An interlayer exciton in a magnetic field

The carriers' planes are d = 0.2 apart, so v = 1/√(r² + 0.04). In excitonic units the relative motion in the continuum plane has H = −½∇² + V, with V = −v + 0.0003125r² for equal masses and zero pseudomomentum in a field B = 0.05. Enclose E, the lowest level with angular momentum m = 0.

Bounds are rounded outwards (lower ones down, upper ones up), and coefficients so as to lower each tangent and raise the parabola. Gaps and percentages come from the printed numbers.

Near 0, v ≈ 5 − 62.5r², and far out v ≈ 1/r − 0.02/r³. Since V ≥ −1/r, the Coulomb level with no nodes, n = 1/2, gives E ≥ −1²/(2·0.5²) = −2. V is convex in 1/r, so it lies above its tangent at r = 0.37, −0.538 − 0.6809/r. Hence E ≥ −0.538 − 0.6809²/(2·0.5²) ≥ −1.466. V is concave in r², so it lies below the parabola −1.327 + 0.3581r² that touches at r = 1.1. Its frequency is ω = √0.7162, so E ≤ −1.327 + ω ≤ −0.48.

The positive function ψ = (r + 0.2)^(0.3) exp(−1.5r) has
  Hψ/ψ = V − 1.125 + 1.2/(r + 0.2) + 0.105/(r + 0.2)².
Interval arithmetic shows that this exceeds −1.087 everywhere, so by Barta's theorem E does too.
Some values, each from the unrounded v:
r | r·v | V | tangent | parabola | Hψ/ψ
0.03 | 0.148 | −4.94 | −23.2 | −1.33 | 1.13
0.08 | 0.371 | −4.64 | −9.05 | −1.32 | −0.142
0.2 | 0.707 | −3.54 | −3.94 | −1.31 | −1.00
0.4 | 0.894 | −2.24 | −2.24 | −1.27 | −1.07
0.6 | 0.949 | −1.58 | −1.67 | −1.20 | −1.04
0.8 | 0.970 | −1.21 | −1.39 | −1.10 | −1.03
1 | 0.981 | −0.980 | −1.22 | −0.969 | −1.03
2 | 0.995 | −0.496 | −0.878 | 0.105 | −1.05
4 | 0.999 | −0.245 | −0.708 | 4.40 | −1.08

Temple's E ≥ ⟨H⟩ − variance/(ρ − ⟨H⟩) needs a floor ρ under all but one level of m = 0. The tangent at r = 2.2, with n = 3/2, gives 0.0008 − 0.9944²/(2·1.5²) ≥ −0.219. That is used as ρ. The trial φ = (1 + 2.1r)exp(−2.1r) has Hφ = (4.41 − 4.6305r)exp(−2.1r) + Vφ, so ⟨H⟩ ≈ 0.735000 − 1.734653 + 0.000236 = −0.999417, the first term being kinetic, with variance 0.0251. Subtracting 0.0251/0.780 gives E ≥ −1.032.

Lehmann's and Ritz's bounds from (1 + αr)exp(−αr), with a geometric sequence of α chosen afresh in each row. The moments (uncertified) are Ritz's, and the variance is that of the mixture with the highest Temple bound. Gaps are relative to the last ⟨v⟩.
functions | first α | ratio | ⟨r⟩ | ⟨v⟩ | variance | lower | upper | gap/⟨v⟩ | seconds, given the α
1 | 2.1 | – | 0.741 | 1.73 | 0.025 | −1.032 | −0.999 | 0.020 | 0.03
2 | 1.7 | 2 | 0.834 | 1.62 | 0.0026 | −1.0160 | −1.0126 | 0.0021 | 0.03
3 | 1.7 | 2 | 0.833 | 1.62 | 0.0012 | −1.0141 | −1.0126 | 9.3e-4 | 0.04
5 | 0.9 | 2 | 0.837 | 1.62 | 1.7e-4 | −1.012777 | −1.012685 | 5.7e-5 | 0.05
8 | 1 | 1.5 | 0.838 | 1.62 | 5.9e-6 | −1.0127283 | −1.0127247 | 2.2e-6 | 0.07
12 | 1 | 1.3 | 0.838 | 1.62 | 2.0e-8 | −1.012725008 | −1.012724989 | 1.2e-8 | 0.1

So −1.012725008 ≤ E ≤ −1.012724989. Half of the variance comes from r < 1.3 with one function, and from r < 1.0 with 12. Relative to ⟨v⟩, the earlier lower bounds fall short of the best upper one by 61% (Coulomb), 28% (tangent) and 4.6% (Barta).

Varying B:
B | tangent | parabola | lower | upper
0.0175 | −1.465 | −0.48 | −1.0131 | −1.0129
0.035 | −1.466 | −0.48 | −1.0129 | −1.0128
0.05 | −1.466 | −0.48 | −1.0128 | −1.0127
0.07 | −1.466 | −0.48 | −1.0125 | −1.0124
0.14 | −1.465 | −0.478 | −1.0106 | −1.0105